The band edge of a layered potential

(a) A particle on the line has H = −d²/dx² + V (ħ²/2m = 1). V is periodic, and each period has layers of widths w = (1, 1) and heights h = (0, 4). Enclose the bottom E₀ of the spectrum.
(b) As in (a), with h = (0, 6).
(c) As in (a), with h = (0, 16).

Bounds are rounded outwards (lower ones down, upper ones up), the free gap is rounded down, and the rank-one test's sum is rounded up. Percentages come from the rounded numbers as printed.

(a) The bottom belongs to a periodic function, and H ≥ V + W′ − W² for any W. The mean of V is μ = 4/2 = 2, an upper bound. With W′ = μ − V, W passes the interfaces at 0, 2, 0 plus a constant, so centring it gives E₀ ≥ 2 − 1² = 1.

On one period −d²/dx² ≥ Δ(1 − |1⟩⟨1|), with Δ ≤ 4π²/(Σw)², the free gap, and |1⟩ the normalized constant. By Cauchy–Schwarz, H ≥ E if E < Δ and Σw/(h + Δ − E) ≤ Σw/Δ. Here π² > 19/2 = Δ, and E = 19/12 passes the rank-one test: 12/95 + 12/143 ≤ 0.21024 ≤ 4/19. So E₀ ≥ 19/12 > 1.58333.

For an upper bound let g be periodic with mean zero and g″ = V − μ, so that ∫Vg = −∫g′². At depth t in each layer, the first-order correction is
  g = t − t²: ∫g′² = 1/3, ∫g² = 1/30
  g = t² − t: ∫g′² = 1/3, ∫g² = 1/30
In all ∫g′² = 2/3, ∫g² = 1/15 and ∫(V − μ)g² = 0. So 1 + g gives E₀ ≤ 2 + (−2/3)/(2 + 1/15) = 52/31 < 1.67742.

So 1.58333 ≤ E₀ ≤ 1.67742, a gap of 29% of the depth below V's mean (0.323). Numerically (uncertified) E₀ ≈ 1.676614. On the same scale the lower bounds 1.00000 and 1.58333 miss it by 209% and 29%, and the upper bounds 2.00000 and 1.67742 by 100% and 0.25%.

(b) The mean of V is μ = 6/2 = 3, an upper bound. With W′ = μ − V, W passes the interfaces at 0, 3, 0 plus a constant, so centring it gives E₀ ≥ 3 − (3/2)² = 3/4 = 0.75.

Here π² > 19/2 = Δ, and E = 17/8 passes the rank-one test: 8/59 + 8/107 ≤ 0.21036 ≤ 4/19. So E₀ ≥ 17/8 = 2.125.

At depth t in each layer, the first-order correction is
  g = 3t/2 − 3t²/2: ∫g′² = 3/4, ∫g² = 3/40
  g = 3t²/2 − 3t/2: ∫g′² = 3/4, ∫g² = 3/40
In all ∫g′² = 3/2, ∫g² = 3/20 and ∫(V − μ)g² = 0. So 1 + g gives E₀ ≤ 3 + (−3/2)/(2 + 3/20) = 99/43 < 2.3024.

So 2.1250 ≤ E₀ ≤ 2.3024, a gap of 25% of the depth below V's mean (0.703). Numerically (uncertified) E₀ ≈ 2.29694. On the same scale the lower bounds 0.7500 and 2.1250 miss it by 220% and 24%, and the upper bounds 3.0000 and 2.3024 by 100% and 0.78%.

(c) The mean of V is μ = 16/2 = 8, an upper bound. With W′ = μ − V, W passes the interfaces at 0, 8, 0 plus a constant, so centring it gives E₀ ≥ 8 − 4² = −8, no better than min V.

Here π² > 19/2 = Δ, and E = 10/3 passes the rank-one test: 6/37 + 6/133 ≤ 0.2073 ≤ 4/19. So E₀ ≥ 10/3 > 3.33.

At depth t in each layer, the first-order correction is
  g = 4t − 4t²: ∫g′² = 16/3, ∫g² = 8/15
  g = 4t² − 4t: ∫g′² = 16/3, ∫g² = 8/15
In all ∫g′² = 32/3, ∫g² = 16/15 and ∫(V − μ)g² = 0. So 1 + (2/3)g gives E₀ ≤ 8 + (−256/27)/(2 + 64/135) = 696/167 < 4.17.

So 3.33 ≤ E₀ ≤ 4.17, a gap of 22% of the depth below V's mean (3.90). Numerically (uncertified) E₀ ≈ 4.097. On the same scale the lower bounds −8.00 and 3.33 miss it by 310% and 20%, and the upper bounds 8.00 and 4.17 by 100% and 1.9%.